Rydberg blockade on a 6×6 array, at detuning Δ = 2

36 atoms sit on a square grid of spacing 1:
  1  2  3  4  5  6
  7  8  9 10 11 12
 13 14 15 16 17 18
 19 20 21 22 23 24
 25 26 27 28 29 30
 31 32 33 34 35 36
A radius of 2.1 blockades 158 pairs. No such pair may be doubly excited. In units of half the Rabi frequency, H = −Σ σˣᵢ − Δk on the allowed configurations, where k counts excited atoms and Δ = 2. Bound the lowest energy E₀.

Bounds, including those on Hψ/ψ, ⟨k⟩ and the cliques' levels, are rounded outwards (lower ones down, upper ones up). Widths come from the printed bounds.

Keeping the blockade only inside the cliques {1,2,3,8}, {4,9,10,11,16}, {5,6,12}, {7,13,14,19}, {15,20,21,22,27}, {17,18,23,24}, {25,26,31,32}, {28,33,34}, {29,30,35,36} enlarges the space, which can only lower the energy. Each clique is then a superatom whose drive grows as √size, with lowest level −(2 + √(4 + 4×5))/2 > −3.45, −(2 + √(4 + 4×4))/2 > −3.237 and −(2 + √(4 + 4×3))/2 = −3, so E₀ ≥ −2×3.45 − 5×3.237 − 2×3 = −29.085.

Off-diagonal elements are ≤ 0, so E₀ ≥ min Hψ/ψ for any ψ > 0 (Barta). The N(k) configurations with k excitations leave at most F(k) atoms free to be excited. Take ψ = 0.74ᵏ. Then Hψ/ψ (last column) is lowest for an excited set that leaves the most free:
k | N | such a set | its free atoms | F | −k/0.74 − 2k − 0.74F ≥
0 | 1 | {} | {1…36} | 36 | −26.64
1 | 36 | {1} | {4,5,6,9,10,11,12,14…36} | 30 | −25.56
2 | 472 | {1,6} | {9,10,14,15,16,17,19…36} | 24 | −24.47
3 | 2856 | {1,4,12} | {14,15,19…23,25…36} | 19 | −24.12
4 | 8338 | {1,4,12,36} | {14,15,19…23,25,26,27,28,31,32,33} | 14 | −23.77
5 | 11,272 | {1,4,12,23,36} | {14,15,19,20,25,26,27,31,32,33} | 10 | −24.16
6 | 6236 | {1,4,12,15,19,32} | {23,28,29,30,35,36} | 6 | −24.55
7 | 1076 | {1,4,12,14,22,25,33} | {30,36} | 2 | −24.94
8 | 46 | {1,4,12,14,22,25,30,33} | {} | 0 | −26.82
So this ψ gives E₀ ≥ −26.82. From above, ψ = 0.85ᵏ weights the rows by N×0.7225ᵏ ≈ 1, 26.0, 246, 1077, 2272, 2219, 887, 111, 3.42. The unrounded weights give ⟨k⟩ ≥ 4.3926, so E₀ ≤ −(2 + 2/0.85)⟨k⟩ ≤ −19.12.

Now let ψ be any function of k. Barta gives E₀ ≥ −24.4 if every ratio r(k) = ψ(k+1)/ψ(k) has F(k)r(k) ≤ 24.4 − 2k − k/r(k−1). Rounding each down:
  r(0) = 24.4/36 → 0.677
  r(1) = (24.4 − 2 − 1/0.677)/30 → 0.697
  r(2) = (24.4 − 4 − 2/0.697)/24 → 0.73
  r(3) = (24.4 − 6 − 3/0.73)/19 → 0.752
  r(4) = (24.4 − 8 − 4/0.752)/14 → 0.791
  r(5) = (24.4 − 10 − 5/0.791)/10 → 0.807
  r(6) = (24.4 − 12 − 6/0.807)/6 → 0.827
  r(7) = (24.4 − 14 − 7/0.827)/2 → 0.967
and finally 24.4 − 16 − 8/0.967 ≈ 0.13 ≥ 0. This is a tridiagonal eigenproblem with squared off-diagonals (k+1)F(k) = 36, 60, 72, 76, 70, 60, 42, 16. Rayleigh's upper bound replaces F(k) by its mean (k+1)N(k+1)/N(k), giving 36, 2²×472/36 ≈ 52.4, 3²×2856/472 ≈ 54.5, 4²×8338/2856 ≈ 46.7, 5²×11272/8338 ≈ 33.8, 6²×6236/11272 ≈ 19.9, 7²×1076/6236 ≈ 8.45, 8²×46/1076 ≈ 2.74.

Or each excited atom brings its own factor:
atoms | neighbours | factor | true occupation ≈
1, 6, 31, 36 | 1: {2,3,7,8,13} | 0.96 | 0.39
2, 5, 7, 12, 25, 30, 32, 35 | 2: {1,3,4,7,8,9,14} | 0.85 | 0.16
3, 4, 13, 18, 19, 24, 33, 34 | 3: {1,2,4,5,8,9,10,15} | 0.76 | 0.19
8, 11, 26, 29 | 8: {1,2,3,7,9,10,13,14,15,20} | 0.24 | 0.01
9, 10, 14, 17, 20, 23, 27, 28 | 9: {2,3,4,7,8,10,11,14,15,16,21} | 0.68 | 0.12
15, 16, 21, 22 | 15: {3,8,9,10,13,14,16,17,20,21,22,27} | 0.74 | 0.13
Of the 30,333 configurations, none is worse than the first of these three:
  none excited, all free: −4×0.96 − 8×0.85 − 8×0.76 − 4×0.24 − 8×0.68 − 4×0.74 ≥ −26.080
  {1,6,10,14,23,27,31,36} excited, none free: −16 − 4/0.96 − 4/0.68 ≥ −26.050
  {3,6,7,16,20,24,31,34} excited, none free: −16 − 3/0.76 − 2/0.96 − 1/0.85 − 1/0.74 − 1/0.68 ≥ −26.030
So E₀ ≥ −26.080, against −26.82 with one factor.

Barta's and Rayleigh's bounds, each optimized separately, with parameters counted after symmetry and widths relative to the 4.4725 that driving provably gains below −16:
  ψ(k), from the two tridiagonal eigenvalues (8 parameters): [−24.3901, −19.3172], 113%
  a factor per excited atom (6 parameters, 0.1 s): [−26.0398, −19.6445], 143%
  × a function of k (13 parameters, 0.2 s): [−23.7488, −19.7645], 89%
  × a factor per free atom (19 parameters, 0.5 s): [−21.8564, −20.1475], 38%
  × pair factors at distance 2 in the blockade graph (51 parameters, 1 s): [−21.1925, −20.2921], 20%
  eigenvector (all 30,333 configurations, 0.2 s): [−20.4726, −20.4725]

Eigenvectors also give E₀ ≥ −19.0989 at Δ = 1.75 and −22.0026 at 2.25. By concavity in Δ, the ground state's ⟨k⟩ lies between 4(20.4725 − 19.0989) = 5.4944 and 4(22.0026 − 20.4725) = 6.1204.